The transverse-field Ising model on a heptagonal prism, at Γ = 1

With Pauli matrices on 14 sites, H = C − Γ Σ Xᵢ and C = Σ J ZᵢZⱼ over 21 bonds:
J = 2 on 3–10, 6–13
J = 1 on 1–2, 1–7, 2–3, 6–7, 8–9, 8–14, 9–10, 13–14
J = −1 on 1–8, 2–9, 3–4, 4–5, 4–11, 5–6, 5–12, 7–14, 10–11, 11–12, 12–13
Bound the lowest energy E₀.

Bounds are rounded outwards (lower ones down, upper ones up), and the values g(b) are rounded down before they are summed. Errors come from the printed bounds.

C is least, −15, in 30 configurations, such as {1,3,4,5,6,8,10,11,12,13} down, which frustrates 3–10, 6–13. So −15 − 14×1 = −29 ≤ E₀ ≤ −15. Give each site half of its bonds' energy, of size at most ½Σ|J|. Xᵢ anticommutes with that, so E₀ ≥ −10×√(1² + 1.5²) − 4×√(1² + 2²) ≥ −26.973. That ignores frustration. Sharing out only 0.5C, and bounding the rest by C's minimum, E₀ ≥ −0.5×15 − 10×√(1² + 0.75²) − 4×√(1² + 1²) ≥ −25.657.

No off-diagonal element is positive, so E₀ ≥ min Hψ/ψ over configurations, for any ψ > 0 (Barta). Take ψ = r^(C/2) with r = 0.696. If flipping site i raises C by 2bᵢ, then Hψ/ψ = Σ g(bᵢ) with g(b) = −b/2 − 0.696ᵇ, which is at least −2.235 at b = 4, −1.838 at 3, −1.485 at 2, −1.196 at 1, −1 at 0, −0.937 at −1, −1.065 at −2, −1.467 at −3, −2.262 at −4. The worst configuration at each value of C:
C | configurations | down spins of the worst | Hψ/ψ
−15 | 30 | {1,3,4,5,6,8,10,11,12,13} | 10g(3) + 4g(0) ≥ −22.38
−13 | 94 | {1,3,4,5,6,8,11} | 2g(4) + 5g(3) + g(2) + 3g(1) + g(0) + 2g(−1) ≥ −21.607
−11 | 264 | {1,5,6,8,10,11} | 2g(4) + 4g(3) + 2g(2) + 2g(1) + 4g(−1) ≥ −20.932
−9 | 648 | {1,3,4,5,6,8,10,12} | g(4) + 6g(3) + 2g(1) + 2g(0) + g(−1) + g(−2) + g(−3) ≥ −21.124
−7 | 1082 | {1,3,4,5,8,10,11,12} | 6g(3) + 4g(1) + 2g(0) + 2g(−4) ≥ −22.336
−5 | 1594 | {1,4,5,6,8,11} | g(4) + 3g(3) + g(2) + 5g(1) + 2g(−1) + 2g(−4) ≥ −21.612
−3 | 2124 | {1,3,4,5,8,9,12} | 2g(4) + g(3) + 6g(1) + 3g(−1) + 2g(−4) ≥ −20.819
−1 | 2316 | {1,3,4,5,8,10,12} | 4g(3) + 4g(1) + g(0) + g(−1) + g(−2) + g(−3) + 2g(−4) ≥ −21.129
1 | 2386 | {1,4,5,8,11,12} | 2g(3) + 8g(1) + 4g(−4) ≥ −22.292
3 | 2194 | {1,4,5,8,11} | 2g(3) + 5g(1) + 3g(−1) + g(−2) + 3g(−4) ≥ −20.318
5 | 1552 | {2,3,7,9,10,12} | g(3) + 6g(1) + g(0) + g(−1) + 2g(−3) + 3g(−4) ≥ −20.671
7 | 1040 | {1,4,5,11,12} | 7g(1) + 2g(−1) + g(−3) + 4g(−4) ≥ −20.761
9 | 662 | {1,2,4,5,11,12} | 5g(1) + 3g(−1) + g(−2) + 2g(−3) + 3g(−4) ≥ −19.576
11 | 278 | {1,2,3,7,9,10,12} | 3g(1) + g(0) + 4g(−1) + 3g(−3) + 3g(−4) ≥ −19.523
13 | 92 | {1,2,3,7,10,12} | 2g(1) + g(0) + 3g(−1) + g(−2) + 5g(−3) + 2g(−4) ≥ −19.127
15 | 28 | {1,2,3,5,7,10,12} | 6g(−1) + 2g(−2) + 4g(−3) + 2g(−4) ≥ −18.144
So Barta's bound is E₀ ≥ −22.38.

The eigenvector certifies −20.45442 ≤ E₀ ≤ −20.45441. It has mean X ≈ 0.60, and weight ≈ 0.43 on the 30 minima of C. Optimized Barta and Rayleigh bounds, with sizes counted after symmetry, and errors from that upper end relative to the 5.45441 that it gains below −15:
  log ψ ∝ C (1 parameter): −22.360 (35%) and −19.985 (8.6%)
  a weight per bond (8 parameters, 0.1 s): −21.837 (25%) and −20.126 (6.0%)
  + ZᵢZⱼ at distance 2 (16 parameters, 0.2 s): −20.934 (8.8%) and −20.364 (1.7%)
  + all ZᵢZⱼ (28 parameters, 0.1 s): −20.792 (6.2%) and −20.413 (0.76%)
  + any function of each bᵢ (32 parameters, 0.4 s): −20.678 (4.1%) and −20.429 (0.47%)
Minimizing ⟨H⟩ subject only to ⟨O†O⟩ ≥ 0 needs no enumeration. It gives −21.771 (24%; 88 moments) with O spanned by 1 and single Paulis, −21.602 (21%; 202 moments) with bond ZZ too and −20.587 (2.4%; 1393 moments, 2 s) with all bond strings.

The two simple lower bounds at other fields, each retuned, with wC shared out among the sites and the rest bounded by C's minimum:
Γ | w | anticommutation ≥ | r | Barta ≥ | E₀ ≤
0.25 | 0.15 | −17.68 | 0.5 | −16.32 | −15.86
3 | 1 | −47.97 | 0.8548 | −45.74 | −44.23
10 | 1 | −141.92 | 0.9515 | −141.15 | −140.67